Kerr modes with pair hopping on a triangle

The a are boson annihilation operators, with no limit on the numbers n = a†a. Enclose the lowest eigenvalue E₀ of
  (a) H = −8a₁†a₁ − 8a₂†a₂ − 8a₃†a₃ + 5a₁†²a₁² + 5a₂†²a₂² + 5a₃†²a₃² − (3a₁² + 3a₂² + 3a₃² + a₂†²a₁² + a₃†²a₁² + a₃†²a₂² + h.c.)
  (b) H = 3a₁†²a₁² + 3a₂†²a₂² + 3a₃†²a₃² − (2a₁² + 2a₂² + 2a₃² + a₂†²a₁² + a₃†²a₁² + a₃†²a₂² + h.c.)
  (c) H = a₁†a₁ + a₂†a₂ + a₃†a₃ + 4a₁†²a₁² + 4a₂†²a₂² + 4a₃†²a₃² − (6a₁² + 6a₂² + 6a₃² + a₂†²a₁² + a₃†²a₁² + a₃†²a₂² + h.c.)
  (d) H = −4a₁†a₁ − 4a₂†a₂ − 4a₃†a₃ + 3a₁†²a₁² + 3a₂†²a₂² + 3a₃†²a₃² − (2a₁² + 2a₂² + 2a₃² + a₂†²a₁² + a₃†²a₁² + a₃†²a₂² + h.c.)

(a) With |A|² = A†A, put each term that changes the n's into a square:
  |a₁² − a₂²|² = a₁†²a₁² + a₂†²a₂² − (a₂†²a₁² + h.c.)
  |a₁² − a₃²|² = a₁†²a₁² + a₃†²a₃² − (a₃†²a₁² + h.c.)
  |a₂² − a₃²|² = a₂†²a₂² + a₃†²a₃² − (a₃†²a₂² + h.c.)
  (3/10)|−5 + 2a₁²|² = 15/2 + (6/5)a₁†²a₁² − (3a₁² + h.c.)
  (3/10)|−5 + 2a₂²|² = 15/2 + (6/5)a₂†²a₂² − (3a₂² + h.c.)
  (3/10)|−5 + 2a₃²|² = 15/2 + (6/5)a₃†²a₃² − (3a₃² + h.c.)
Since a†²a² = n(n − 1), what is left is −45/2 and a function of each whole number n:
  (9/5)n₁(n₁ − 1) − 8n₁ ≥ −66/5, at n₁ = 3
  (9/5)n₂(n₂ − 1) − 8n₂ ≥ −66/5, at n₂ = 3
  (9/5)n₃(n₃ − 1) − 8n₃ ≥ −66/5, at n₃ = 3
The squares are nonnegative, so adding all this gives E₀ ≥ −621/10 = −62.1.

For an upper bound, take coherent states with α = (1.5, 1.5, 1.5), which replace each a and a† by its α. Then ⟨H⟩ = −8·2.25 − 8·2.25 − 8·2.25 + 5·5.0625 + 5·5.0625 + 5·5.0625 − 6·2.25 − 6·2.25 − 6·2.25 − 2·5.0625 − 2·5.0625 − 2·5.0625 = −48.9375.

Hence −62.1 ≤ E₀ ≤ −48.9375, a gap of 27% of the trial energy's depth below the vacuum (at 0). Numerically (uncertified) E₀ ≈ −51.0669, so the lower bound has 84% of the slack.

(b) Take
  |a₁² − a₂²|² = a₁†²a₁² + a₂†²a₂² − (a₂†²a₁² + h.c.)
  |a₁² − a₃²|² = a₁†²a₁² + a₃†²a₃² − (a₃†²a₁² + h.c.)
  |a₂² − a₃²|² = a₂†²a₂² + a₃†²a₃² − (a₃†²a₂² + h.c.)
  |−2 + a₁²|² = 4 + a₁†²a₁² − (2a₁² + h.c.)
  |−2 + a₂²|² = 4 + a₂†²a₂² − (2a₂² + h.c.)
  |−2 + a₃²|² = 4 + a₃†²a₃² − (2a₃² + h.c.)
What is left is −12 and
  nothing on site 1
  nothing on site 2
  nothing on site 3
So E₀ ≥ −12.

For an upper bound, take coherent states with α = (1.4, 1.4, 1.4). Then ⟨H⟩ = 3·3.8416 + 3·3.8416 + 3·3.8416 − 4·1.96 − 4·1.96 − 4·1.96 − 2·3.8416 − 2·3.8416 − 2·3.8416 = −11.9952.

Hence −12 ≤ E₀ ≤ −11.9952, a gap of 0.040% of the trial energy's depth below the vacuum (at 0).

(c) Take
  |a₁² − a₂²|² = a₁†²a₁² + a₂†²a₂² − (a₂†²a₁² + h.c.)
  |a₁² − a₃²|² = a₁†²a₁² + a₃†²a₃² − (a₃†²a₁² + h.c.)
  |a₂² − a₃²|² = a₂†²a₂² + a₃†²a₃² − (a₃†²a₂² + h.c.)
  2|−3 + a₁²|² = 18 + 2a₁†²a₁² − (6a₁² + h.c.)
  2|−3 + a₂²|² = 18 + 2a₂†²a₂² − (6a₂² + h.c.)
  2|−3 + a₃²|² = 18 + 2a₃†²a₃² − (6a₃² + h.c.)
What is left is −54 and
  n₁ ≥ 0, at n₁ = 0
  n₂ ≥ 0, at n₂ = 0
  n₃ ≥ 0, at n₃ = 0
So E₀ ≥ −54.

For an upper bound, take coherent states with α = (1.6, 1.6, 1.6). Then ⟨H⟩ = 2.56 + 2.56 + 2.56 + 4·6.5536 + 4·6.5536 + 4·6.5536 − 12·2.56 − 12·2.56 − 12·2.56 − 2·6.5536 − 2·6.5536 − 2·6.5536 = −45.1584.

Hence −54 ≤ E₀ ≤ −45.1584, a gap of 20% of the trial energy's depth below the vacuum (at 0).

(d) Take
  |a₁² − a₂²|² = a₁†²a₁² + a₂†²a₂² − (a₂†²a₁² + h.c.)
  |a₁² − a₃²|² = a₁†²a₁² + a₃†²a₃² − (a₃†²a₁² + h.c.)
  |a₂² − a₃²|² = a₂†²a₂² + a₃†²a₃² − (a₃†²a₂² + h.c.)
  (1/2)|−4 + a₁²|² = 8 + (1/2)a₁†²a₁² − (2a₁² + h.c.)
  (1/2)|−4 + a₂²|² = 8 + (1/2)a₂†²a₂² − (2a₂² + h.c.)
  (1/2)|−4 + a₃²|² = 8 + (1/2)a₃†²a₃² − (2a₃² + h.c.)
What is left is −24 and
  (1/2)n₁(n₁ − 1) − 4n₁ ≥ −10, at n₁ = 4
  (1/2)n₂(n₂ − 1) − 4n₂ ≥ −10, at n₂ = 4
  (1/2)n₃(n₃ − 1) − 4n₃ ≥ −10, at n₃ = 4
So E₀ ≥ −54.

For an upper bound, take coherent states with α = (2, 2, 2). Then ⟨H⟩ = −4·4 − 4·4 − 4·4 + 3·16 + 3·16 + 3·16 − 4·4 − 4·4 − 4·4 − 2·16 − 2·16 − 2·16 = −48.

Hence −54 ≤ E₀ ≤ −48, a gap of 13% of the trial energy's depth below the vacuum (at 0).